Sturmian bounds for HeH₅⁶⁺ as an uneven chain

Nuclei 1–6, of charges 1, 1, 1, 1, 1, 2, are fixed on the z axis at 0, 0.9, 1.5, 2.1, 2.7 and 3.6. An electron in ℝ³, at distances r₁, …, r₆ from them, has H = −½Δ − 1/r₁ − … − 1/r₅ − 2/r₆ in atomic units. We enclose its ground energy E.

Bounds are rounded outwards (lower ones down, upper ones up), and the ratios Mv/v up for E's lower bound and down for its upper one. Gaps and percentages of −E come from the printed bounds.

The point group is C∞v, and no two sites are equivalent. The table gives the distances Rᵢⱼ, the potential of the other charges Zⱼ, and ⟨H⟩ (rounded up) in each nucleus's own 1s orbital. Distances, overlaps and matrices are shown rounded, but used unrounded.
site | to 1 | to 2 | to 3 | to 4 | to 5 | to 6 | Σ Zⱼ/Rᵢⱼ | 1s energy
1 | 0 | 0.9 | 1.5 | 2.1 | 2.7 | 3.6 | 3.18 | −3.21
2 | 0.9 | 0 | 0.6 | 1.2 | 1.8 | 2.7 | 4.91 | −4.03
3 | 1.5 | 0.6 | 0 | 0.6 | 1.2 | 2.1 | 5.79 | −4.38
4 | 2.1 | 1.2 | 0.6 | 0 | 0.6 | 1.5 | 5.98 | −4.51
5 | 2.7 | 1.8 | 1.2 | 0.6 | 0 | 0.9 | 5.65 | −4.43
6 | 3.6 | 2.7 | 2.1 | 1.5 | 0.9 | 0 | 2.90 | −4.80
Site 6 gives E ≤ −4.80, and merging all 7 units of charge gives E ≥ −24.5.

In the inner product of −½Δ + k²/2, k/rᵢ = Σₙ Pᵢₙ/n, where Pᵢₙ projects on the n² Sturmians of shell n about site i (hydrogen orbitals, all with exponent k). So H ≥ −k²/2 exactly when K = Σ ZᵢPᵢₙ/n is at most k (Birman–Schwinger). Past shell N, replacing 1/n by 1/(N+1) raises K and gives a lower bound on E, while replacing it by 0 gives an upper bound. As Σₙ Pᵢₙ = 1, either leaves a finite matrix.

For N = 1, K ≤ 3.5 + ½Σ ZᵢPᵢ₁, and that sum's nonzero eigenvalues are those of Mᵢⱼ = S(Rᵢⱼ)Zⱼ, with the overlap S(R) = (1+kR)e^(−kR). For a positive v, the top one lies between the least and greatest (Mv)ᵢ/vᵢ (Collatz–Wielandt). At k = 4.6, S(0.6) = 0.238, S(0.9) = 0.082, S(1.2) = 0.026, S(1.5) = 0.0080, S(1.8) = 0.0024, S(2.1) = 0.00068 and the rest are under 0.0005. Here are M and a v:
M | 1 | 2 | 3 | 4 | 5 | 6 | v | Mv/v
1 | 1 | 0.082 | 0.008 | 0.001 | <0.001 | <0.001 | 1 | 1.091
2 | 0.082 | 1 | 0.238 | 0.026 | 0.002 | <0.001 | 1 | 1.349
3 | 0.008 | 0.238 | 1 | 0.238 | 0.026 | 0.001 | 1 | 1.512
4 | 0.001 | 0.026 | 0.238 | 1 | 0.238 | 0.016 | 1 | 1.519
5 | <0.001 | 0.002 | 0.026 | 0.238 | 1 | 0.164 | 1 | 1.431
6 | <0.001 | <0.001 | 0.001 | 0.008 | 0.082 | 2 | 1 | 2.091
So K ≤ 3.5 + 2.091/2 ≤ 4.6, and E ≥ −10.58.
For the upper bound, K ≥ Σ ZᵢPᵢ₁. At k = 2.45, S(0.6) = 0.568, S(0.9) = 0.353, S(1.2) = 0.208, S(1.5) = 0.119, S(1.8) = 0.066, S(2.1) = 0.036, S(2.7) = 0.010 and S(3.6) = 0.0015. Here are M and a v:
M | 1 | 2 | 3 | 4 | 5 | 6 | v | Mv/v
1 | 1 | 0.353 | 0.119 | 0.036 | 0.010 | 0.003 | 2 | 2.870
2 | 0.353 | 1 | 0.568 | 0.208 | 0.066 | 0.020 | 6 | 2.527
3 | 0.119 | 0.568 | 1 | 0.568 | 0.208 | 0.072 | 9 | 2.480
4 | 0.036 | 0.208 | 0.568 | 1 | 0.568 | 0.237 | 11 | 2.484
5 | 0.010 | 0.066 | 0.208 | 0.568 | 1 | 0.707 | 12 | 2.476
6 | 0.001 | 0.010 | 0.036 | 0.119 | 0.353 | 2 | 13 | 2.456
So K reaches 2.456 ≥ 2.45, and E ≤ −3.00125.

More shells, with k tuned, give these bounds in interval arithmetic. Only functions invariant under C∞v are needed, as the ground state is positive.
N | functions | tail 7/(N+1) | lower | upper | gap/(−E) | time
1 | 6 | 7/2 | −10.2 | −3.0 | 126% | 30 ms
2 | 18 | 7/3 | −7.05 | −4.03 | 53% | 20 ms
3 | 36 | 7/4 | −6.16 | −4.82 | 23% | 30 ms
4 | 60 | 7/5 | −5.88 | −5.26 | 11% | 30 ms
6 | 126 | 1 | −5.75 | −5.59 | 2.8% | 40 ms
8 | 216 | 7/9 | −5.722 | −5.669 | 0.93% | 60 ms
12 | 468 | 7/13 | −5.711 | −5.696 | 0.26% | 0.2 s
16 | 816 | 7/17 | −5.7078 | −5.7016 | 0.11% | 0.6 s
20 | 1260 | 1/3 | −5.7068 | −5.7034 | 0.060% | 1.4 s
From N = 12 to 20 the gap falls like N^−2.9. The upper bound passes site 6's −4.80 by N = 3. An uncertified Ritz calculation in 303 Gaussians gives −5.7054.

A cut only misprices the weight beyond it. Here, uncertified, are the N = 20 trial state's weights ⟨Pᵢₙ⟩ in percent, the Gaussians' ⟨1/rᵢ⟩ = −∂E/∂Zᵢ, and the same derivative of the N = 2 lower bound.
site | n=1 | 2 | 3 | 4 | 5 | 6 | 7 | n>7 | ⟨1/rᵢ⟩ | at N=2
1 | 0.5 | 3.4 | 11.2 | 20.2 | 22.3 | 16.9 | 9.9 | 15.6 | 0.473 | 1.12
2 | 10.2 | 20.6 | 25.6 | 19.4 | 11.3 | 5.3 | 2.6 | 5.0 | 0.843 | 1.13
3 | 31.8 | 29.1 | 21.0 | 8.7 | 4.6 | 1.5 | 1.0 | 2.3 | 1.27 | 1.17
4 | 49.3 | 30.2 | 14.5 | 2.0 | 2.1 | 0.4 | 0.3 | 1.2 | 1.57 | 1.30
5 | 41.7 | 31.8 | 19.0 | 3.1 | 2.7 | 0.5 | 0.3 | 0.9 | 1.46 | 1.61
6 | 17.3 | 18.3 | 23.7 | 20.0 | 10.7 | 4.6 | 2.1 | 3.3 | 0.962 | 3.12
So ⟨−½Δ⟩ ≈ −5.705 + 0.473 + 0.843 + 1.27 + 1.57 + 1.46 + 2×0.962 ≈ 1.8. Cutting only some sites from 16 shells to 2 drops the lower bound from −5.708 to −6.051 for {6} (6.0% of −E), −6.043 for {1} (5.9%), −5.877 for {2} (3.0%), −5.781 for {3} (1.3%), −5.735 for {5} (0.47%) and −5.734 for {4} (0.46%).

Taking one nucleus away, with the others fixed, releases its repulsion less the rise in E:
removed | N | new E | repulsion lost | net energy released
1 | 16 | [−5.2663, −5.2613] | [3.1798, 3.1799] | [2.7343, 2.7428]
2 | 16 | [−5.0323, −5.0236] | [4.9074, 4.9075] | [4.224, 4.237]
3 | 16 | [−4.781, −4.767] | [5.7857, 5.7858] | [4.845, 4.864]
4 | 16 | [−4.460, −4.443] | [5.9761, 5.9762] | [4.712, 4.733]
5 | 16 | [−4.5407, −4.5365] | [5.6481, 5.6482] | [4.4778, 4.4855]
6 | 16 | [−4.4308, −4.4289] | [5.8042, 5.8043] | [4.5263, 4.5317]
Losing nucleus 3 provably releases most among these.